A donor with mass ratio 5, m = 1: finding a lower bound with a short, complete proof

An electron moves at distance r from a charge 1 fixed at the origin, and at distance ρ from the z axis. Its mass is 5 along z and 1 across, so throughout, the z terms of ∇² and of products of gradients are divided by 5. E is the lowest level with angular momentum 1 about the z axis. In the crystal's effective atomic units
  H = −∇²/2 + V, with V = −1/r.
A large variational calculation gives a computed E, which guides the searches but is not used in the proofs. The task is to prove a lower bound without a basis set, and to find an upper bound.

The configurations are 0 ≤ ρ ≤ r. The lowest state is unique and has no nodes beyond those that its symmetry forces, so it is χ times a function of r and ρ, where χ = x + iy. As ∇²χ = 0, ∇²(χf) = χΔf, where Δf = ∇²f + 2∇χ·∇f/χ. Then
  |∇r|² = 1/5 + 4ρ²/(5r²), |∇ρ|² = 1, ∇r·∇ρ = ρ/r, Δr = 4/r − 4ρ²/(5r³), Δρ = 3/ρ.

The local energy of φ = χ exp(−S) is
  W = Hφ/φ = V + ΔS/2 − |∇S|²/2.
For any state ψ of this form, integration by parts gives ⟨ψ|H − W|ψ⟩ = ∫|∇ψ − ψ∇φ/φ|²/2 ≥ 0, so E ≥ inf W (Barta's inequality). Here S must be finite inside the region. It may have cusps, but no kink across a surface, which would add a delta function to W. To be checked by hand, the proof must be short, so allow at most 20 terms in the numerator of W minus a constant, as one fraction in r and ρ. Limits are for ε → 0⁺. Proved bounds are rounded outwards, the window comes from the printed bounds, and its percentage is rounded up.

A beam search adds simple terms to S one at a time, within that limit, with constants sized from the variational calculation. At each step it keeps up to three forms of S, judged by their gap to the computed E and the length of the numerator, and in all it tries about 70. The steps below retrace the start of the winning form, and show in hindsight that all but the last fall short of the final bound. Each new term is compared with others that are picked afterwards, from those that do clearly worse, or from the best few of those that are too long for the search.

Start with S = αr, for which
  W = (2α − 1)/r − 2αρ²/(5r³) − α²/10 − 2α²ρ²/(5r²).
A search over simple configurations finds a few that bound inf W from above.
  At r = ε, ρ = ε (at the origin, perpendicular to the axis), εW tends to C₁ = 8α/5 − 1, which must not be negative.
  At r = 1/ε, ρ = 1/ε (far away, perpendicular to the axis), W tends to W₁ = −α²/2.
So inf W ≤ W₁ + C₁/3 = −α²/2 + 8α/15 − 1/3 = −43/225 − (15α − 8)²/450. Whatever the coefficients, that is at most −0.191.

Some candidates for a term βf, with all the coefficients optimized (computed):
  f | terms in the numerator | best β | inf W
  ρ²/(2 + r)² | 22 | no gain (meaning under about 1% of what is left to gain)
  ρ²/r | 7 | −0.11 | −0.187
  ρ | 6 | no gain
Another candidate within the limit, ρ³/r², does better at this step. But the winning form has f = ρ²/r, for which Δf = 8/r − 38ρ²/(5r³) + 12ρ⁴/(5r⁵), so that S = αr + βρ²/r.
The winning form has one more term, ρ⁴/r³, which raises inf W to about −0.182 (computed). But no short proof is found beyond this step, so stop here.
This step's optimum has α ≈ 0.722 and β ≈ −0.111. To leave room to round the coefficients, aim for E ≥ −0.19.

Round the coefficients to fractions one at a time, optimizing the rest again. Repeat with larger denominators, and keep the shortest proof found. With S = 29r/40 − 9ρ²/(80r),
  ∂S/∂r = 29/40 + 9ρ²/(80r²)
  ∂S/∂ρ = −9ρ/(40r)
  ΔS = 2/r + 11ρ²/(40r³) − 27ρ⁴/(100r⁵)
Multiply W + 0.19 by D = 64000r⁶, which is positive, one part at a time:
  D(V + 0.19) = 12160r⁶ − 64000r⁵
  DΔS/2 = 64000r⁵ + 8800r³ρ² − 8640rρ⁴
  D|∇S|²/2 = (58r² + 9ρ²)²(r² + 4ρ²) − 180r²ρ²(58r² + 9ρ²) + 1620r⁴ρ²
    = 3364r⁶ + 5680r⁴ρ² + 2637r²ρ⁴ + 324ρ⁶
  N = D(W + 0.19) = 8800r³ρ² − 8640rρ⁴ + 8796r⁶ − 5680r⁴ρ² − 2637r²ρ⁴ − 324ρ⁶
Take out factors that can't be negative in any configuration:
  N = (8640rρ² + 8641r⁴ + 2961r²ρ² + 324ρ⁴)(r² − ρ²) + 160r³ρ² + 155r⁶
In the final forms, every term is a product of squares and of factors that are nonnegative in the allowed ranges, so W ≥ −0.19 everywhere, and E ≥ −0.19.

For an upper bound, try ψ = χP exp(−S), with S = αr and P a polynomial. With the parameters optimized (computed), a constant polynomial gives −0.1488. Add up to three more terms, one at a time, for as long as each closes at least 5% of the gap to the computed E and leaves the working short.
For the first of them, eight candidates are tried. The best, and a few of those that do clearly worse, would give:
  r³: −0.1488
  r⁴: −0.1488
  ρ⁴: −0.1494
  ρ²: −0.1572
  r² − ρ²: −0.1555
Keep ρ².
The other seven are tried for the next term, and are listed in the same way:
  r: −0.1574
  rρ²: −0.1573
  r² − ρ²: −0.1587
  r⁴: −0.1572
Keep r² − ρ².
The other six are tried for the next term, and are listed in the same way:
  rρ²: −0.1589
  r: −0.1592
  ρ⁴: −0.1588
Keep r.

Take S = 4r/5 and P = 22 + ρ² − 2(r² − ρ²) + 3r. By the variational principle E ≤ ⟨WP² + |∇P|²/2⟩/⟨P²⟩, where ⟨X⟩ is the mean of X with weight |χ|² exp(−2S). Here
  W = V + ΔS/2 − |∇S|²/2 = 3/(5r) − 8ρ²/(25r³) − 8/125 − 32ρ²/(125r²)
  P² = 484 + 132r − 79r² + 132ρ² − 12r³ + 18rρ² + 4r⁴ − 12r²ρ² + 9ρ⁴
  |∇P|²/2 = 9/10 + 18ρ²/(5r²) − 12r/5 + 42ρ²/(5r) + 8r²/5 + 2ρ²/5
Averaged over directions with weight |χ|², ρ² → 4r²/5, ρ⁴ → 24r⁴/35 and ρ⁶ → 64r⁶/105. The radial integral has the weight r⁴, with r from 0 to ∞. Every integrand is then a polynomial times an exponential, and ∫rⁿ exp(−kr) = n!/kⁿ⁺¹.
With the exact means, ⟨P²⟩ = 5911/4 and ⟨WP² + |∇P|²/2⟩ ≈ −235.11, which proves E ≤ −0.1590.

Together, −0.19 ≤ E ≤ −0.1590, a window of 0.031. The continuum for this symmetry starts at 0, so the state is bound, and the window is at most 20% of its binding energy.